Anticommutation bounds for the Kitaev model in a field on a 14-site fragment of the honeycomb lattice

With Pauli matrices X, Y, Z on 14 sites, H is the sum of
−XᵢXⱼ on i–j = 2–5, 3–6, 7–9, 8–10
−3YᵢYⱼ on i–j = 5–6, 9–11, 10–12
−2ZᵢZⱼ on i–j = 1–2, 3–4, 5–7, 6–8, 9–10, 11–14, 12–13
−2Zᵢ on every site
Bound its lowest eigenvalue E₀.

Bounds, including those on the stars' eigenvalues, are rounded outwards (lower ones down, upper ones up). Percentages come from the printed bounds.

The 28 terms alone give E₀ ≥ −4×1 − 3×3 − 21×2 = −55. If strings P anticommute in pairs, (Σ cP)² = Σ c². Split H into such groups, and add up their minima:
  −X₂X₅ − 3Y₅Y₆ − 2Z₅ ≥ −√14
  −X₃X₆ − 2Z₃Z₄ ≥ −√5
  −X₇X₉ − 3Y₉Y₁₁ − 2Z₉Z₁₀ ≥ −√14
  −X₈X₁₀ − 3Y₁₀Y₁₂ − 2Z₁₀ ≥ −√14
  the 17 terms left, one by one, ≥ −34
So E₀ ≥ −3×√14 − √5 − 17×2 ≥ −47.462.

Halving some terms between two groups does better:
  −0.5X₂X₅ − 1.5Y₅Y₆ − 2Z₅Z₇ ≥ −√6.5
  −0.5X₂X₅ − 2Z₂ ≥ −√4.25
  −0.5X₃X₆ − 1.5Y₅Y₆ − 2Z₆ ≥ −√6.5
  −0.5X₃X₆ − 2Z₆Z₈ ≥ −√4.25
  −0.5X₇X₉ − 1.5Y₉Y₁₁ − 2Z₉ ≥ −√6.5
  −0.5X₇X₉ − 2Z₇ ≥ −√4.25
  −0.5X₈X₁₀ − 1.5Y₁₀Y₁₂ − 2Z₉Z₁₀ ≥ −√6.5
  −0.5X₈X₁₀ − 1.5Y₁₀Y₁₂ − 2Z₁₀ ≥ −√6.5
  −1.5Y₉Y₁₁ − 2Z₁₁Z₁₄ ≥ −2.5
  the 12 terms left, one by one, ≥ −24
So E₀ ≥ −5×√6.5 − 3×√4.25 − 2.5 − 12×2 ≥ −45.433.

Or split H into stars, each with the field on a site and half of each of its bonds. Their lowest eigenvalues are at least −3 for {1,4,13,14}, −3.042 for {2,3,7,8}, −3.392 for {5,6,9,10} and −3.355 for {11,12}, so E₀ ≥ −44.446.

From above, take a stabilizer state with Z₁ = Z₂ = Z₃ = Z₄ = Z₅ = Z₆ = Z₇ = Z₈ = Z₉ = Z₁₀ = Z₁₁ = Z₁₂ = Z₁₃ = Z₁₄ = +1. Then Z₁Z₂ = Z₁·Z₂ = +1, Z₃Z₄ = Z₃·Z₄ = +1, Z₅Z₇ = Z₅·Z₇ = +1, Z₆Z₈ = Z₆·Z₈ = +1, Z₉Z₁₀ = Z₉·Z₁₀ = +1, Z₁₁Z₁₄ = Z₁₁·Z₁₄ = +1 and Z₁₂Z₁₃ = Z₁₂·Z₁₃ = +1. The other 7 terms average 0, as each anticommutes with one of these (X₂X₅ with Z₂, X₃X₆ with Z₃, X₇X₉ with Z₇, X₈X₁₀ with Z₈, Y₅Y₆ with Z₅, Y₉Y₁₁ with Z₉, Y₁₀Y₁₂ with Z₁₀). So E₀ ≤ −21×2 = −42.

A Lanczos vector on 16,384 states certifies E₀ ≤ −43.88110. Relative to that upper bound, the groups are 3.5% off, the stars 1.3% and the stabilizer state 4.3%. A moment bound minimizes ⟨H⟩ requiring only ⟨O†O⟩ ≥ 0, for O in the span of 1 and:
  the 42 single Paulis (70 moments after symmetry): E₀ ≥ −44.945, 2.4% off
  the 28 terms, knowing only which anticommute (Lovász): E₀ ≥ −44.085, 0.46% off
  the terms, with their true products (184 moments): E₀ ≥ −43.939, 0.13% off
  + all strings on a site or bond (471 moments, 0.2 s): E₀ ≥ −43.8817, 0.0014% off
  + products of touching terms (600 moments, 0.2 s): E₀ ≥ −43.8812, <0.001% off

Uncertified means of each type of term:
term | Lovász | last relaxation | a ground state
XX | 0.153 | 0.119 | 0.119
YY | 0.377 | 0.353 | 0.353
ZZ | 0.941 | 0.937 | 0.937
Z | 0.961 | 0.968 | 0.968